Local-energy lower bounds in the ³Pᵉ sector of charges −1, −1, +5/4 with masses 1, 1, 1

Particles 1, 2 and 3 have charges −1, −1, +5/4 and masses 1, 1, 1, and move in continuous space. The first two are identical, with spin ½. With ħ = 1,
H = p₁²/2 + p₂²/2 + p₃²/2 − 1.25/r₁ − 1.25/r₂ + 1/r₁₂,
where r₁ and r₂ are measured from particle 3 and p₃ = −p₁ − p₂.
The ³Pᵉ sector has L = 1, even parity and antisymmetry in the positions of 1 and 2. It has no s orbitals, so its continuum starts at E∞ = −0.09765625, the 2p energy of the pair (1, 3), whose reduced mass is 0.5. Bound the bottom E₁ of its spectrum from below without knowing any higher level, with gaps relative to the binding energy B = E∞ − E₁.

Bounds and the final range are rounded outwards (lower ends down, upper ends up). Gaps come from the printed numbers.

Barta's inequality. Every function of the sector with L_z = 1 is A times a function of r₁, r₂, r₁₂, with wⱼ = xⱼ + iyⱼ and A = w₁z₂ − z₁w₂. Take φ = N exp(−S) with N = A, which needn't be normalizable. Writing ψ = φf gives ⟨H⟩ = ∫ |φ|² Σᵢ|∇ᵢf|²/(2mᵢ) + ⟨Hφ/φ⟩, so E₁ is at least the infimum of the local energy Hφ/φ = V + Σᵢ(ΔᵢS − |∇ᵢS|² + 2∇ᵢS·∇ᵢN/N)/(2mᵢ), as the kinetic energy annihilates N. The poles of the potential V cancel if S's slope in each distance is exactly that pair's reduced mass times its attraction, divided by 1 plus the order of N's zero where that pair meets, here 0.5 × 1.25/2 and −0.5 × 1/2. That gives S₀ ≈ 0.3125r₁ + 0.3125r₂ − 0.25r₁₂ and, with θᵢ the angle at particle i,
Hφ/φ ≈ −0.2578 + 0.0781 cos θ₁ + 0.0781 cos θ₂ − 0.0977 cos θ₃.
This is least on a straight line, since a stationary triangle would need all three cosines' coefficients to share a strict sign. With particle 1, 2 or 3 in the middle it is −0.3555, −0.3555 or −0.0039, so E₁ ≥ −0.356. Dropping the repulsion and p₃² gives −0.3907, which is worse. From above, 154 Hylleraas terms give E₁ ≤ −0.111168, which sets the scale B ≈ 0.01351.

Cubic corrections. Take S = S₀ + P/(ℓ² + r₁² + r₂²) with ℓ = 10, where the cubic P leaves those slopes unchanged wherever two particles meet. Hφ/φ is concave in P, so the best P solves a convex problem. Its terms were dropped one at a time, always the one least missed on a sample of triangles. The table admits them in the reverse order, and gives the best bound so far:
term added | E₁ ≥ | gap/B
r₁₂² | −0.356 | 18
(r₁ + r₂)(r₁r₂ − r₁₂²) | −0.278 | 12
(r₁³ + r₂³) | −0.236 | 9.2
r₁₂³ | −0.236 | 9.2
[r₁r₂(r₁ + r₂ − r₁₂) + r₁₂(r₁² + r₂²)/2] | −0.1762 | 4.8
(r₁² + r₂²) | −0.1601 | 3.6
With all the terms, ℓ = 4 gives −0.177, ℓ = 30 gives −0.2036 and ℓ = 80 gives −0.282.

Certificates. Clearing denominators turns Hφ/φ − E into a polynomial of degree 11, and its Bernstein coefficients are checked to be nonnegative on boxes of size and shape that cover all triangles, however large. With P's coefficients rounded, which can cost a little,
P = 2.3r₁₂² − 0.09(r₁ + r₂)(r₁r₂ − r₁₂²) proves E₁ ≥ −0.28;
P = 1.9r₁₂² − 0.28(r₁³ + r₂³) − 0.22r₁₂³ − 0.33(r₁ + r₂)(r₁r₂ − r₁₂²) + 0.38[r₁r₂(r₁ + r₂ − r₁₂) + r₁₂(r₁² + r₂²)/2] proves E₁ ≥ −0.1797;
P = 2.3(r₁² + r₂²) + 1.3r₁₂² − 0.29(r₁³ + r₂³) − 0.15r₁₂³ − 0.25(r₁ + r₂)(r₁r₂ − r₁₂²) + 0.27[r₁r₂(r₁ + r₂ − r₁₂) + r₁₂(r₁² + r₂²)/2] proves E₁ ≥ −0.1623. On a few triangles, the local energy of S₀ compares as follows with that for the last P, whose three parts use the unrounded slopes:
r₁, r₂, r₁₂ | Hφ/φ for S₀ | S's three slopes | V | terms linear in S | quadratic term | Hφ/φ
3, 15, 12 | −0.355 | 0.320, 0.0617, 0.0310 | −0.4167 | 0.4383 | −0.1191 | −0.0975
3, 15, 18 | −0.004 | 0.368, 0.108, −0.00317 | −0.444 | 0.512 | −0.106 | −0.038
6, 9, 12 | −0.111 | 0.308, 0.214, 0.0155 | −0.2639 | 0.2481 | −0.1305 | −0.1463
9, 12, 15 | −0.148 | 0.238, 0.136, 0.0468 | −0.1764 | 0.1139 | −0.0892 | −0.1517
12, 15, 3 | −0.355 | 0.238, 0.137, −0.153 | 0.146 | −0.079 | −0.147 | −0.080
18, 24, 30 | −0.148 | 0.194, 0.0536, 0.0579 | −0.0882 | 0.0329 | −0.0533 | −0.1086

What holds the cubic bound down at ℓ = 10. The dual optimum (uncertified) is a distribution over the triangles where Hφ/φ is least, here with r₁ ≤ r₂. Each row merges nearby triangles and shows the heaviest:
weight | r₁, r₂, r₁₂
63% | 9.0, 9.0, 13.9
19% | infinitely large, as 1.00 : 1.00 : ≈ 0 (flat)
9% | 4.83, 4.83, ≈ 0 (flat)
8% | ≈ 0, 9.68, 9.68 (flat)
1% | infinitely large, as ≈ 0 : 1.00 : 1.00 (flat)
< 1% | all others

Higher degrees. Take S = S₀ + P/(ℓ² + r₁² + r₂²)ⁿ, with P of degree 2n + 1 and ℓ from a coarse scan:
n | coefficients | ℓ | E₁ ≥ | gap/B | seconds
1 | 6 | 10 | −0.1601 | 3.6 | 0.6
2 | 23 | 10 | −0.11772 | 0.48 | 3
3 | 55 | 10 | −0.112102 | 0.069 | 20
4 | 106 | 10 | −0.1113 | 0.0098 | 60
So −0.1113 ≤ E₁ ≤ −0.111168. The binding energy lies between 0.013511 and 0.013644.